Casimir inequalities for a spin-1 Heisenberg strip with three sites, one triangle and one hexagon per cell

Each cell n ∈ ℤ has spins aₙ, bₙ and cₙ of length 1 (ħ = 1), and

H = Σₙ [aₙ·bₙ + aₙ·cₙ + aₙ·bₙ₊₁ + bₙ·cₙ + cₙ·aₙ₊₂].

Bound the ground-state energy per cell, e, in exact rationals by adding angular momenta.

Bounds are rounded outwards (lower ones down, upper ones up). The gap and percentages come from the printed bounds.

Averaged over n, let x = ⟨aₙ·bₙ⟩, y = ⟨aₙ·cₙ⟩, z = ⟨aₙ·bₙ₊₁⟩, u = ⟨bₙ·cₙ⟩ and v = ⟨cₙ·aₙ₊₂⟩, so that e = x + y + z + u + v. A block here is two groups of spins, with one coupling inside each and one between them. The pairs in a group of total length A add up to [A(A + 1) − Σs(s + 1)]/2, and groups of lengths A ≥ B have a scalar product in [−B(A + 1), AB]. A block's lowest level is a linear inequality on the means, and a linear program combines these.

Single bonds give x ≥ −2, y ≥ −2, z ≥ −2, u ≥ −2 and v ≥ −2, so e ≥ −2 − 2 − 2 − 2 − 2 = −10.

Blocks of three spins:
- (a₁ + b₁ + c₁)² ≥ 0 puts its three pairs' sum at or above (0 − 3×2)/2, so x + y + u ≥ −3 (the last optimum had −6).
- a₃·(c₁ + b₄) ≥ −1×(2 + 1), so z + v ≥ −3 (was −4).
Then e = (x + y + u) + (z + v) ≥ −3 − 3 = −6. An optimal point is x = −1, y = −1, z = −2, u = −1, v = −1. Such blocks of four, five or six gain nothing in x, y, z, u and v alone.

Bring in the uncoupled p = ⟨cₙ·bₙ₊₁⟩, q = ⟨bₙ·bₙ₊₁⟩, r = ⟨cₙ·bₙ₊₂⟩ and t = ⟨cₙ·cₙ₊₂⟩, which must cancel in the end:
- With b₁ + c₁ + b₂ of length 0, 1, 2 or 3, 2 a₁·(b₁ + c₁ + b₂) + b₁·c₁ + b₁·b₂ + c₁·b₂ is at least 0 − 3 = −3, −4 − 2 = −6, −6 + 0 = −6 or −8 + 3 = −5, so 2x + 2y + 2z + u + p + q ≥ −6.
- With c₁ + b₃ + c₃ of length 0, 1, 2 or 3, 2 a₃·(c₁ + b₃ + c₃) + c₁·b₃ + c₁·c₃ + b₃·c₃ is at least 0 − 3 = −3, −4 − 2 = −6, −6 + 0 = −6 or −8 + 3 = −5, so 2x + 2y + u + 2v + r + t ≥ −6.
- With b₁ + c₁ of length 0, 1 or 2, −b₂·(b₁ + c₁) + b₁·c₁ is at least 0 − 2 = −2, −1 − 1 = −2 or −2 + 1 = −1, so u − p − q ≥ −2.
- With b₃ + c₃ of length 0, 1 or 2, −c₁·(b₃ + c₃) + b₃·c₃ is at least 0 − 2 = −2, −1 − 1 = −2 or −2 + 1 = −1, so u − r − t ≥ −2.
Then e = (1/4)(2x + 2y + 2z + u + p + q) + (1/4)(2x + 2y + u + 2v + r + t) + (1/2)(z + v) + (1/4)(u − p − q) + (1/4)(u − r − t) ≥ −3/2 − 3/2 − 3/2 − 1/2 − 1/2 = −11/2 = −5.5. An optimal point is x = −1/4, y = −1, z = −3/2, u = −5/4, v = −3/2, p = 11/12, q = −1/6, r = 1/2, t = 1/4.

All two-group blocks of up to six among nine consecutive spins (ordered a₁, b₁, c₁, a₂, …), with 24 unknowns, give e ≥ −5 from 4 inequalities, a separate certificate that is not printed. The uncoupled p, q, r and t were picked with hindsight, by trying subsets of the means in this program's certificate.

From above, take products of blocks in which two groups at full length are coupled to their least total spin. The projection theorem gives the moments, and a bond between blocks has their product. Periods of 1, 2 and 3 cells were searched.
- Single spins, repeated every cell: point a₁ up and b₁, c₁ down. Then x = −1, y = −1, z = −1, u = 1 and v = −1, so e ≤ −3.
- Pairs: nothing lower was found.
- Up to five spins, repeated every two cells: couple a₁ + c₂ (spin 2) with b₂ to total spin 1, pointing up, so that, for example, ⟨a₁·b₂⟩ = −3/2, ⟨aᶻ₁⟩ = 3/4 and ⟨bᶻ₂⟩ = −1/2; likewise a₂ + c₃ with b₃, pointing down. Then x = 3/8, y = −9/16, z = −3/2, u = −3/2 and v = −9/16, so e ≤ −15/4 = −3.75.

Numerically, locally translation-invariant density matrices on 7 spins certify e ≥ −5.196 (0.8 s for the best cluster tried), and a matrix-product state of bond dimension 32 certifies e ≤ −4.439 (3 s). The gap between the rational bounds −5 (from all two-group blocks) and −15/4 is 1.25, about 28% of |e| ≈ 4.439.

The matrix-product state has x = −0.164, y = −0.638, z = −1.362, u = −1.086, v = −1.189, p = 0.404, q = 0.135, r = −0.048 and t = 0.505 (uncertified). Its excess over −11/2, which includes its own error, is the sum of each inequality's slack times its multiplier:

inequality | slack | multiplier | product
2x + 2y + 2z + u + p + q ≥ −6 | 1.125 | 1/4 | 0.281
2x + 2y + u + 2v + r + t ≥ −6 | 1.389 | 1/4 | 0.347
z + v ≥ −3 | 0.449 | 1/2 | 0.225
u − p − q ≥ −2 | 0.375 | 1/4 | 0.094
u − r − t ≥ −2 | 0.457 | 1/4 | 0.114

These products, from the rounded means, add up to 1.061.

With coupling J on the v bonds, e = x + y + z + u + Jv. Leaving out the uncoupled pairs, the inequalities above give:

J | optimal x, y, z, u, v | e ≥
0 to 1 | −1, −1, −2, −1, −1 | −5 − J
1 to 4 | −1, −1, −1, −1, −2 | −4 − 2J